A one-dimensional cluster ABCD with contact forces

The real line holds one particle A of mass 1, one particle B of mass 4, one particle C of mass 2 and a fixed centre D. H = Σpᵢ²/2mᵢ + Σgᵢⱼδ(xᵢ − xⱼ) over six pairs (ħ = 1), where g(AB) = −3, g(AC) = 1, g(AD) = 1, g(BC) = −1, g(BD) = −4 and g(CD) = −2. Is ABCD stable, and where is the bottom E of its spectrum?

Decimal bounds, including those on the margin of stability, are rounded outwards (lower ones down, upper ones up). Percentages come from the printed bounds.

A pair of reduced mass μ has the cusp exp(−κ|x|), with κ = −μg: κ(AB) = 3 × 4/5 = 12/5, κ(AC) = −1 × 2/3 = −2/3, κ(AD) = −1 × 1 = −1, κ(BC) = 1 × 4/3 = 4/3, κ(BD) = 4 × 4 = 16 and κ(CD) = 2 × 2 = 4. So AB is bound at −½ × 12/5 × 3 = −18/5, BC is bound at −½ × 4/3 × 1 = −2/3, BD is bound at −½ × 16 × 4 = −32 and CD is bound at −½ × 4 × 2 = −4.

Share each particle's kinetic energy equally among its attractive pairs (one for A, three for B, two for C), which then have reduced masses μ(AB) = 12/13, μ(BC) = 3, μ(BD) = 12 and μ(CD) = 4. Dropping the AC and AD repulsion leaves E ≥ −Σμg²/2 = −2851/26 ≥ −109.6539.

Barta: E is at least the least Hψ/ψ of any positive ψ. The product ψ of the six cusps cancels every δ, and decays in each gap at the rate a = Σκ of the pairs spanning it. With vᵢ = −∂ᵢ ln ψ/mᵢ, the twelve orderings up to reflection have
ordering | a | v | Hψ/ψ = −Σ½mv² | probability
ABCD | 11/15, 47/3, 19 | −11/15, −56/15, −5/3, 0 | −2783/90 | 0.0699
ABDC | 11/15, 47/3, 14/3 | −11/15, −56/15, 0, 7/3 | −3023/90 | 0.2844
ACBD | 11/15, 101/15, 19 | −11/15, −3, −46/15, 0 | −2527/90 | 0.1626
ACDB | 11/15, 101/15, 296/15 | −11/15, −3, 0, 74/15 | −1043/18 | 0.1565
ADBC | 11/15, 326/15, 14/3 | −11/15, 0, 64/15, 7/3 | −3791/90 | 0.2050
ADCB | 11/15, 326/15, 296/15 | −11/15, 0, 1, 74/15 | −899/18 | 0.0485
BACD | 296/15, 47/3, 19 | −74/15, 61/15, −5/3, 0 | −1075/18 | 0.0026
BADC | 296/15, 47/3, 14/3 | −74/15, 61/15, 0, 7/3 | −1123/18 | 0.0106
BCAD | 296/15, 326/15, 19 | −74/15, −1, 41/15, 0 | −4807/90 | 0.0019
BDAC | 296/15, 101/15, 14/3 | −74/15, 0, 31/15, 7/3 | −5063/90 | 0.0246
CABD | 14/3, 101/15, 19 | −7/3, −31/15, −46/15, 0 | −475/18 | 0.0255
CBAD | 14/3, 326/15, 19 | −7/3, −64/15, 41/15, 0 | −4103/90 | 0.0079
The least value, in BADC, proves E ≥ −1123/18 ≥ −62.3889. The probabilities go as 1/Πa, and averaging with their unrounded values gives E ≤ −39.7393.

The v need not be a gradient. Squaring ∂ᵢ + mᵢvᵢ proves E ≥ −max Σ½mv² whenever the separation speeds of two neighbours, before and after their exchange, add up to at least −2g: 6 for AB, −2 for AC, −2 for AD, 2 for BC, 8 for BD and 4 for CD. The centre D keeps v = 0. The optimum rounds to this, with v reversed and negated in mirror images.
ordering | v | Σ½mv²
ABCD | −2.26, −4.27, −1.4, 0 | 40.9796
ABDC | −1.96, −4.02, 0, 2.6 | 41.0016
ACBD | −1.3, −3.05, −3.92, 0 | 40.8803
ACDB | −1, −2.68, 0, 4.08 | 40.9752
ADBC | −1.25, 0, 3.98, 2.9 | 40.87205
ADCB | −1.15, 0, 1.32, 4.4 | 41.12365
BACD | −3.72, 4.29, −2.02, 0 | 40.95925
BADC | −3.71, 4.35, 0, 1.98 | 40.90985
BCAD | −4.16, −1.16, 3.15, 0 | 40.91805
BDAC | −4.13, 0, 2.35, 2.03 | 40.99595
CABD | −2.62, −2.87, −3.87, 0 | 40.93665
CBAD | −2.75, −3.75, 3.25, 0 | 40.96875
In ABDC, for instance, AB has −2.06 + 8.06 = 6 with BADC, BD has 4.02 + 3.98 = 8 with ADBC and DC has 2.6 + 1.4 = 4 with ABCD. Hence E ≥ −41.12365.

For an upper bound, let the rate in a gap depend freely on the two groups that it separates: a = 1.2 for A–BCD, 17.9 for B–ACD, 5.1 for C–ABD, 21 for D–ABC, 17 for AB–CD, 6.8 for AC–BD and 21.3 for AD–BC.
ordering | probability | v | Σ½mv² | contacts Σga
ABCD | 0.0601 | −1.2, −3.95, −2, 0 | 35.93 | −3.6 − 17 − 42 = −62.6
ABDC | 0.2475 | −1.2, −3.95, 0, 2.55 | 38.43 | −3.6 − 68 − 10.2 = −81.8
ACBD | 0.1503 | −1.2, −2.8, −3.55, 0 | 33.77 | 1.2 − 6.8 − 84 = −89.6
ACDB | 0.1763 | −1.2, −2.8, 0, 4.475 | 48.61 | 1.2 − 13.6 − 71.6 = −84
ADBC | 0.1975 | −1.2, 0, 4.05, 2.55 | 40.03 | 1.2 − 85.2 − 5.1 = −89.1
ADCB | 0.0563 | −1.2, 0, 1.7, 4.475 | 43.66 | 1.2 − 42.6 − 17.9 = −59.3
BACD | 0.0040 | −4.475, 0.9, −2, 0 | 44.46 | −53.7 + 17 − 42 = −78.7
BADC | 0.0166 | −4.475, 0.9, 0, 2.55 | 46.96 | −53.7 + 17 − 10.2 = −46.9
BCAD | 0.0032 | −4.475, −1.7, 0.3, 0 | 42.99 | −17.9 + 21.3 + 21 = 24.4
BDAC | 0.0415 | −4.475, 0, 1.7, 2.55 | 48.00 | −71.6 + 6.8 + 5.1 = −59.7
CABD | 0.0354 | −2.55, −1.7, −3.55, 0 | 33.15 | 5.1 − 20.4 − 84 = −99.3
CBAD | 0.0113 | −2.55, −4.05, 0.3, 0 | 39.35 | −5.1 − 63.9 + 21 = −48
The unrounded entries give E ≤ −40.3849, and sums of 3, 8 and 24 such functions give −40.5034, −40.5934 and −40.6231 (1.2 s).

Against E ≤ −40.6231, relative gaps are 170% for shared kinetic energy, 54% for Barta and 0.82% for the unrounded v, whose bound is −40.9554 (30 ms). Dropping the AC repulsion lowers that to −42.141. Dropping the AD repulsion lowers that to −42.601. Uncertified, the optimum's multipliers (and the trial state) give probability 0.225 (0.238) to ABDC, 0.187 (0.196) to ADBC and 0.196 (0.186) to ACDB, the trial state's three likeliest orderings, while ⟨δ⟩ is 1.68 (1.39) for AB, 0.92 (0.94) for AC, 1.23 (1.21) for AD, 4.37 (4.27) for BC, 16.13 (16.20) for BD and 5.08 (5.09) for CD.

The same bound on the fragments gives thresholds of at least −39.8343 for A + BCD, at least −34.3377 for C + ABD, −32 for AC + BD, −38/5 for AB + CD, at least −4.0001 for B + ACD, at least −3.7377 for D + ABC and −2/3 for AD + BC. So ABCD is stable, by at least 0.7888, or about 1.9% of |E|.